Bounds on ground-state correlations in the Hubbard model on a chain with 8-rings and five sites per cell at n = 1

Spin-½ electrons move on an infinite one-dimensional lattice with sites A, B, C, D and E in each cell. Each cell's bonds, with the far end's cell offset in brackets, are of four types:
  α: A–E, B–D
  β: B–C, C–E
  γ: A–D(1)
  δ: B–E(1)
Coordination numbers are 2 for A, C and D, and 3 for B and E.

  H = −Σ_bonds t T_ij + Σ_sites (U/2) q_i²,

with T_ij = Σ_σ (c†_iσ c_jσ + h.c.) and q_i = n_i − 1. Here t = 1 and U = 4. There is n = 1 electron per site, and e is the ground-state energy per site. What can be proved about ⟨q(A0)²⟩ and ⟨S(C0)·S(E0)⟩, with S_i the spin at i, and about other local means, in any ground state averaged over the translations and point symmetries of H? Sites are named by position, so B1 is site B of cell 1.

Bounds and proved ranges are rounded outwards (lower ends down, upper ends up). Percentages and ratios come from the printed numbers.

Averaging also over spin rotations and the particle–hole symmetry changes none of the means bounded here. The state's expectation values (moments) have the given density, and obey four more kinds of constraint. Minimizing and maximizing a mean over all symmetric moments that do so is a semidefinite program, whose dual certifies the range.

Positivity: ⟨O†O⟩ ≥ 0 for every O on one bond, and for all linear combinations of the following. Operators are taken from windows: those of radius 0 to 2, counted in bonds, around the sites A0 E0 hold 2, 5 and 9 sites. The largest supplies c_i; b_i. That of radius 1 supplies S_i; {n_i, n_i²}; c_i c_i; c†_i c_j; c_i c_j; q_i c_j; S_i c_j; c†_i c_j c_j; S_i S_j; c†_i c_j c_k; S_i c_l; q_i c_l. Here a pair i, j is a bond; a triple i, j, k is any three connected sites; l is two bonds from i; b_iσ = (2n_i,−σ − 1)c_iσ. Adjoints and all spin components are included. Positivity is also imposed for all O on the sites B0 C0 E0, A0 C0 E0, B0 C0 E1, A0 E0 D1 and B0 D0 E1. These involve 794 moments and give e ≥ −0.7173.

Energy: a ground state lies below every trial state. Uncorrelated sites, filled at random so as to minimize just the on-site terms, have energy 0. A Hartree–Fock state in a doubled cell (local spins up to 0.39, hardly any net spin) gives e ≤ −0.5468. Matrix-product states of bond dimension 16, 40 and 100 give e ≤ −0.6206, −0.6333 and −0.6369. So the moments' energy is held below −0.6369.

Stationarity: ⟨[H, O]⟩ = 0 for every number-conserving O. A search among O of low degree gave 39 independent equations with no new moments, raising the bound to −0.7140. Of six simple examples, the three most violated without stationarity follow. We write P_ij = c†_i↑ c†_i↓ c_j↓ c_j↑ + h.c., X_ij = Σ_σ (c†_iσ c_jσ + h.c.)(n_i,−σ − ½), Y_ij = Σ_σ (c†_iσ c_jσ + h.c.)(n_i,−σ − n_j,−σ)², S_ij = ½ c†_i σ c_j + h.c. (σ being the Pauli matrices) and R_kij = c†_k↑ c†_k↓ (c_i↓ c_j↑ + c_j↓ c_i↑) + h.c.
O = Σ_σ (n_i,−σ − ½) c†_iσ c_jσ − h.c., with i = D1, j = A0, gives after merging equivalent terms
  −1 + 2⟨q(A0)²⟩ + ⟨X(A0,B1)⟩ − ⟨q(A0) q(D1)⟩ + 4⟨S(A0)·S(D1)⟩ + 2⟨P(A0,D1)⟩ + 2⟨Y(A0,D1)⟩ − 0.5⟨q(D1) T(A0,B1)⟩ + 2⟨S(D1)·S(A0,B1)⟩ + ⟨R(D1,A0,B1)⟩ = 0.
From the best trial state's unrounded means these terms are about −1.00, 0.39, 0.04, 0.10, −1.58, 0.20, 1.92, 0.09, −0.33 and 0.17, which cancel to two decimals. Without stationarity, the moments found at the lowest and highest ⟨q(A0)²⟩ make it −2.10 and 2.06.
O = Σ_σ (n_i,−σ − ½) c†_iσ c_jσ − h.c., with i = A1, j = E1, gives after merging equivalent terms
  −1 + 2⟨q(A1)²⟩ + ⟨X(A1,C1)⟩ − ⟨q(A1) q(E1)⟩ + 4⟨S(A1)·S(E1)⟩ + 2⟨P(A1,E1)⟩ + 2⟨Y(A1,E1)⟩ + ⟨X(A1,B0)⟩ − 0.5⟨q(A1) T(E1,D2)⟩ + 2⟨S(A1)·S(E1,D2)⟩ + ⟨R(A1,E1,D2)⟩ = 0.
From the best trial state's unrounded means these terms are about −1.00, 0.39, 0.06, 0.07, −0.94, 0.13, 1.32, 0.03, 0.09, −0.33 and 0.17, with sum −0.01. Without stationarity, the moments found at the lowest and highest ⟨q(A0)²⟩ make it −1.11 and 0.82.
O = Σ_σ (n_i,−σ − ½) c†_iσ c_jσ − h.c., with i = E1, j = A1, gives after merging equivalent terms
  −1 + 2⟨q(E1)²⟩ − ⟨q(A1) q(E1)⟩ + 4⟨S(A1)·S(E1)⟩ + 2⟨P(A1,E1)⟩ + 2⟨Y(A1,E1)⟩ + ⟨X(E1,D2)⟩ − 0.5⟨q(E1) T(A1,C1)⟩ + 2⟨S(E1)·S(A1,C1)⟩ + ⟨R(E1,A1,C1)⟩ − 0.5⟨q(E1) T(B0,A1)⟩ + 2⟨S(E1)·S(B0,A1)⟩ + ⟨R(E1,B0,A1)⟩ = 0.
From the best trial state's unrounded means these terms are about −1.0000, 0.4704, 0.0659, −0.9398, 0.1317, 1.3170, 0.0560, 0.0745, −0.2725, 0.1490, 0.0626, −0.2510 and 0.1251, with sum −0.0111. Without stationarity, the moments found at the lowest and highest ⟨q(A0)²⟩ make it −0.68 and 0.16.

Stability: the state is a ground state of H − μN for some chemical potential μ, so ⟨O†[H − μN, O]⟩ ≥ 0. This is imposed for linear combinations of one-site operators from the window of radius 1. Particle–hole symmetry allows μ = 0, so they may add or remove particles. For Hermitian O it is the sum rule ⟨[O, [H, O]]⟩ ≥ 0:
  O = q(A0) gives ⟨T(A0,E0)⟩ + ⟨T(A0,D1)⟩ ≥ 0.

The table has the proved ranges as constraints are added, and then as some are weakened again.
constraints | ⟨q(A0)²⟩ | ⟨S(C0)·S(E0)⟩ | seconds
single bonds and energy | 0.000 to 0.887 | −0.739 to 0.238 | <0.1
positivity and energy | 0.060 to 0.419 | −0.444 to 0.015 | 2
+ stationarity | 0.134 to 0.316 | −0.402 to 0.001 | 2
+ stability | 0.134 to 0.315 | −0.402 to 0.001 | 3
all four, with the mean-field ceiling −0.5468 | 0.074 to 0.361 | −0.420 to 0.146 | 3
no energy ceiling | 0.000 to 0.364 | −0.427 to 0.250 | 3
no energy ceiling and no stability | 0.000 to 1.000 | −0.429 to 0.250 | 2
For ⟨q(A0)²⟩, stationarity narrows the range by 49%. With no ceiling it is 2.0 times as wide, and there stability cuts 64% of the range. For ⟨S(C0)·S(E0)⟩, stationarity narrows the range by 12%. With no ceiling it is 1.7 times as wide.

With all constraints, the proved ranges are these, beside uncertified values.
mean | bonds apart | proved range | best trial state | mean field
⟨q(A0)²⟩ | 0 | 0.134 to 0.315 | 0.196 | 0.200
⟨q(E0)²⟩ | 0 | 0.187 to 0.377 | 0.235 | 0.263
⟨q(C0)²⟩ | 0 | 0.096 to 0.394 | 0.192 | 0.192
⟨T(A0,E0)⟩ | 1 | 0.360 to 1.308 | 0.819 | 0.826
⟨T(B0,E1)⟩ | 1 | 0.151 to 1.291 | 0.742 | 0.772
⟨T(A0,D1)⟩ | 1 | 0.434 to 1.442 | 1.081 | 0.887
⟨T(C0,E0)⟩ | 1 | 0.532 to 1.217 | 0.916 | 0.829
⟨S(C0)·S(E0)⟩ | 1 | −0.402 to 0.001 | −0.295 | −0.199
⟨S(A0)·S(E0)⟩ | 1 | −0.455 to 0.046 | −0.235 | −0.197
⟨S(A0)·S(D1)⟩ | 1 | −0.593 to 0.055 | −0.394 | −0.224
⟨S(B0)·S(E1)⟩ | 1 | −0.426 to 0.127 | −0.188 | −0.174
⟨q(C0) q(E0)⟩ | 1 | −0.166 to −0.009 | −0.078 | −0.086
⟨q(B0) q(E1)⟩ | 1 | −0.162 to 0.044 | −0.055 | −0.075
⟨q(A0) q(D1)⟩ | 1 | −0.168 to −0.011 | −0.099 | −0.098
⟨q(A0) q(E0)⟩ | 1 | −0.137 to −0.001 | −0.066 | −0.085
⟨q(B0) q(A1)⟩ | 2 | −0.106 to 0.095 | −0.005 | −0.003

The sign of the spin correlation is left open for ⟨S(C0)·S(E0)⟩, ⟨S(A0)·S(E0)⟩, ⟨S(A0)·S(D1)⟩ and ⟨S(B0)·S(E1)⟩. The ranges exclude none of the mean-field values. The energy itself is known to 12% of the 0.6369 gained over the uncorrelated sites: −0.7140 ≤ e ≤ −0.6369.